Weighted cluster bounds for the Hubbard model on a two-dimensional net with 7-rings and five sites per cell at n = 1

Spin-½ electrons move on an infinite two-dimensional lattice with sites A, B, C, D and E in each cell. Each cell's bonds, with the far end's cell offset in brackets, are of three types:
  α: A–C, A–D, B–C, D–B(0,1)
  β: D–E, E–C(1,1)
  γ: E–E(0,1)
Coordination numbers are 2 for A and B, 3 for C and D, and 4 for E.

  H = −Σ_bonds t T_ij + Σ_sites U d_i,

with T_ij = Σ_σ (c†_iσ c_jσ + h.c.), n_i = n_i↑ + n_i↓ and d_i = n_i↑ n_i↓. Here t = 1 and U = 10. There is n = 1 electron per site, and e is the ground-state energy per site. How well do clusters of 2 to 8 sites, and stars, bound e from below?

Bounds are rounded outwards (lower ones down, upper ones up), and levels are rounded down unless marked “about”. Unless stated otherwise, gaps and percentages come from the printed numbers.

Single bonds. Sharing each site's terms equally among its bonds writes H − μ Σ n_i, with μ = 5, as a sum of two-site operators h.
  α, 4 per cell (1 = A, 2 = C): h = −T_12 + 5 d_1 + (10/3) d_2 − 2.5 n_1 − (5/3) n_2. With N = 0 to 4 electrons the lowest levels are 0, −19/6, −25/12 − (1/12)√1201 ≥ −4.9713, −19/6 and 0.
  β, 2 per cell (1 = D, 2 = E): h = −T_12 + (10/3) d_1 + 2.5 d_2 − (5/3) n_1 − 1.25 n_2. The levels are 0, −35/24 − (1/24)√601 ≥ −2.4799, −3.9336, −35/24 − (1/24)√601 ≥ −2.4799 and 0.
  γ, 1 per cell (1 = E, 2 = E): h = −T_12 + 2.5(d_1 + d_2) − 1.25(n_1 + n_2). The levels are 0, −2.25, −1.25 − 0.25√89 ≥ −3.6085, −2.25 and 0.
A cell has ⟨Σ n_i⟩ = 5, so e ≥ [4 × (−4.9713) + 2 × (−3.9336) − 3.6085 + 5 × 5]/5 ≥ −1.2722.

Stars. Give each site its own terms, with μ = 5, and half of each of its bonds. Its neighbours then enter through a single orbital 2, with hopping ½√(Σt²).
  A and B: Σt² = 2 × 1², so h = −√0.5 T_12 + 10 d_1 − 5 n_1, with lowest levels 0, −2.5 − 1.5√3 ≥ −5.0981, −2.5 − 0.5√33 ≥ −5.3723, −2.5 − 1.5√3 ≥ −5.0981 and 0 for N = 0 to 4.
  C and D: Σt² = 3 × 1², so h = −√0.75 T_12 + 10 d_1 − 5 n_1, with lowest levels 0, −2.5 − √7 ≥ −5.1458, −2.5 − 0.5√37 ≥ −5.5414, −2.5 − √7 ≥ −5.1458 and 0 for N = 0 to 4.
  E: Σt² = 4 × 1², so h = −T_12 + 10 d_1 − 5 n_1, with lowest levels 0, −2.5 − 0.5√29 ≥ −5.1926, −2.5 − 0.5√41 ≥ −5.7016, −2.5 − 0.5√29 ≥ −5.1926 and 0 for N = 0 to 4.
So e ≥ [2 × (−5.3723) + 2 × (−5.5414) − 5.7016 + 5 × 5]/5 = −0.5058.

Upper bounds come from trial states. Uncorrelated sites, filled at random so as to minimize just the on-site terms, have energy 0. A Hartree–Fock state (local spins up to 0.48, a net spin of 0.05 per site) gives e ≤ −0.2565. Separate strips holding 13/14 of the bonds, in matrix-product states of bond dimension 120, give e ≤ −0.2948. A gap is the distance from a lower bound to −0.2948, relative to the energy 0.2948 gained over the uncorrelated sites.

Anderson's clusters. Averaging a ground state over the lattice's symmetries keeps its energy and gives equivalent terms equal means. The equivalent sites are A ~ B and C ~ D. So if a cluster operator h has the same total coefficient, for each type of term, as one cell of H − μ Σ n_i, then 5e − 5μ = ⟨h⟩, which is at least the lowest level λ of h over all sectors of particle number and Sᶻ. Each bound has its own best μ, and a cluster's means refer to a mixture of the lowest states of h with the right density. Several clusters (I, II, …) may share h, and then their λ add. In equal sharing, each of them counts once for every symmetric copy that it has per cell. The table gives the lower bound on e when each total is shared equally, and when the shares are optimized. Sites are named by position, so B10 is site B of cell (1,0).
row | sites | shape | bonds | largest sector | equal weights | optimized | gap | seconds
(a) | A00 D00 E00; D00 E00 E01 | path; path | 1α 1β; 1β 1γ | 9 | −0.9486 | −0.7767 | 163% | 0.2
(b) | D00 E00 B01 E01 | path | 1α 1β 1γ | 36 | −0.7777 | −0.7660 | 160% | 0.1
(c) | D00 E00 A01 D01 E01 | path | 1α 2β 1γ | 100 | −0.8988 | −0.7622 | 159% | 0.2
(d) | A00 D00 E00 B01 E01 | tree | 2α 1β 1γ | 100 | −0.5440 | −0.5254 | 78% | 0.1
(e) | D00 E00 A01 B01 D01 E01 | path | 2α 2β 1γ | 400 | −0.7619 | −0.7619 | 158% | 0.2
(f) | A00 D00 E00 B01 C01 E01 | tree | 3α 1β 1γ | 400 | −0.6433 | −0.4776 | 62% | 0.6
(g) | D00 E00 A01 B01 C01 D01 E01 | 7-ring | 4α 2β 1γ | 1225 | −0.5004 | −0.4936 | 67% | 1
(h) | A00 C00 D00 E00 B01 C01 E01 | tree | 4α 1β 1γ | 1225 | −0.6865 | −0.4594 | 56% | 1
(i) | E00 A01 C01 D01 E01 B02 E02 C12 | tree | 3α 2β 2γ | 4900 | −0.5933 | −0.3903 | 32% | 13
With equal weights (c), (e), (f), (h) and (i) each lose to some smaller cluster. Optimized, (f) with 6 sites beats every equal-weight row. At equal size, optimized (h) beats (g) despite having fewer bonds.

Number the sites as listed, from 1. Row (a) has bonds α 12, β 23 in I and β 12, γ 23 in II. Its optimized weights, at μ = 5, round to
  h on I = −4 T_12 − 1.55 T_23 + 20 d_1 + 20.03 d_2 − 0.11 d_3 − 10 n_1 − 10.01 n_2 + 0.05 n_3.
  h on II = −0.45 T_12 − T_23 − 0.03 d_1 + 7.61 d_2 + 2.5 d_3 + 0.01 n_1 − 3.8 n_2 − 1.25 n_3.
With 0, 1, 2, … electrons the lowest levels are about 0.00, −14.09, −23.057, −23.061, −23.067, −14.10, 0.00 on I; 0.00, −4.19, −5.819, −5.822, −5.829, −4.20, 0.00 on II. The proved minima give e ≥ [−23.0671 − 5.8288 + 5 × 5]/5 ≥ −0.7792. A separate certificate, not shown, has less rounded coefficients, and its own minima over all particle numbers give −0.7767.

Row (d) has bonds α 12 24, β 23, γ 35. Its optimized weights, at μ = 5, round to
  h = −4(T_12 + T_24)/2 − 2 T_23 − T_35 + 20(d_1 + d_4)/2 + 20 d_2 + 10.88 d_3 − 0.88 d_5 − 10(n_1 + n_4)/2 − 10 n_2 − 5.44 n_3 + 0.44 n_5.
The levels are about 0.00, −11.81, −18.83, −23.59, −27.628, −27.627, −27.628, −23.59, −18.83, −11.81, 0.00. The proved minimum gives e ≥ [−27.6281 + 5 × 5]/5 ≥ −0.5257. A separate certificate with less rounded coefficients gives −0.5254.

Row (f) has bonds α 12 24 45, β 23, γ 36. Its optimized weights, at μ = 5, round to
  h = −1.17 T_12 − 2.05 T_24 − 0.78 T_45 − 2 T_23 − T_36 + 2.56 d_1 + 17.44 d_4 + 20.27 d_2 − 0.27 d_5 + 9.92 d_3 + 0.08 d_6 − 1.28 n_1 − 8.72 n_4 − 10.13 n_2 + 0.13 n_5 − 4.96 n_3 − 0.04 n_6.
The levels are about 0.00, −12.09, −20.72, −25.65, −26.97, −27.384, −27.388, −27.394, −26.98, −25.66, −20.73, −12.10, 0.00. The proved minimum gives e ≥ [−27.3941 + 5 × 5]/5 ≥ −0.4789. A separate certificate with less rounded coefficients gives −0.4776.

Row (h) has bonds α 12 13 35 56, β 34, γ 47. In its certificate, at μ = 4.99, h is the sum over rows of the coefficient times the average of the operators.
operators | equal share | mean at equal shares (uncertified) | optimized coefficient, rounded
T_ij on α bonds, total −4:
  T_12, T_56 | 1/2 | 0.86 | −0.94
  T_13, T_35 | 1/2 | 0.30 | −3.06
d_i on C and D, total 20:
  d_2, d_6 | 2/3 | 0.03 | −0.03
  d_3 | 1/3 | 0.11 | 20.03
d_i on E, total 10:
  d_4 | 1/2 | 0.11 | 9.95
  d_7 | 1/2 | 0.02 | 0.05
n_i on C and D, total −9.98:
  n_2, n_6 | 2/3 | 1.00 | 0.03
  n_3 | 1/3 | 1.00 | −10.01
n_i on E, total −4.99:
  n_4 | 1/2 | 1.00 | −4.97
  n_7 | 1/2 | 1.00 | −0.02
The terms that leave no choice add −2 T_34 − T_47 + 20(d_1 + d_5)/2 − 9.98(n_1 + n_5)/2.
The levels are about 0.00, −11.38, −17.85, −22.55, −26.77, −27.14, −27.243, −27.247, −27.229, −27.11, −26.73, −22.49, −17.77, −11.29, 0.10. The proved minimum gives e ≥ [−27.2468 + 4.99 × 5]/5 ≥ −0.4594. Equal weights let ⟨T_12⟩ exceed ⟨T_13⟩ by 0.56, and the optimum brings both to about 0.53.

Reweighting (h) gains 0.2271, or 58% of its gap at equal weights. By the unrounded bounds of separate runs, reweighting only d_i gives 27% of that gain, only T_ij gives 17% and only n_i gives under 1%. Reweighting all but d_i gives 17%, all but T_ij gives 54% and all but n_i gives 53%.

The gap 0.1646 of (h) splits among the terms of H by the difference of their uncertified means:
term | coefficient per site | mean in the bound | in the best trial state | part of the gap
T_ij on α bonds | −0.8 | 0.52875 | 0.46468 | 0.0513
T_ij on β bonds | −0.4 | 0.61036 | 0.33111 | 0.1117
T_ij on γ bonds | −0.2 | 1.08679 | 0.29726 | 0.1579
d_i on A and B | 4 | 0.02767 | 0.02249 | −0.0207
d_i on C and D | 4 | 0.04509 | 0.02994 | −0.0606
d_i on E | 2 | 0.06707 | 0.02953 | −0.0751
These approximate parts add up to 0.1645.

Result: −0.3903 ≤ e ≤ −0.2948, a gap of 32%. The lower bound comes from row (i), by a separate certificate that is not shown. The best mean-field energy found, −0.2565, is too high by 0.0383 to 0.1338.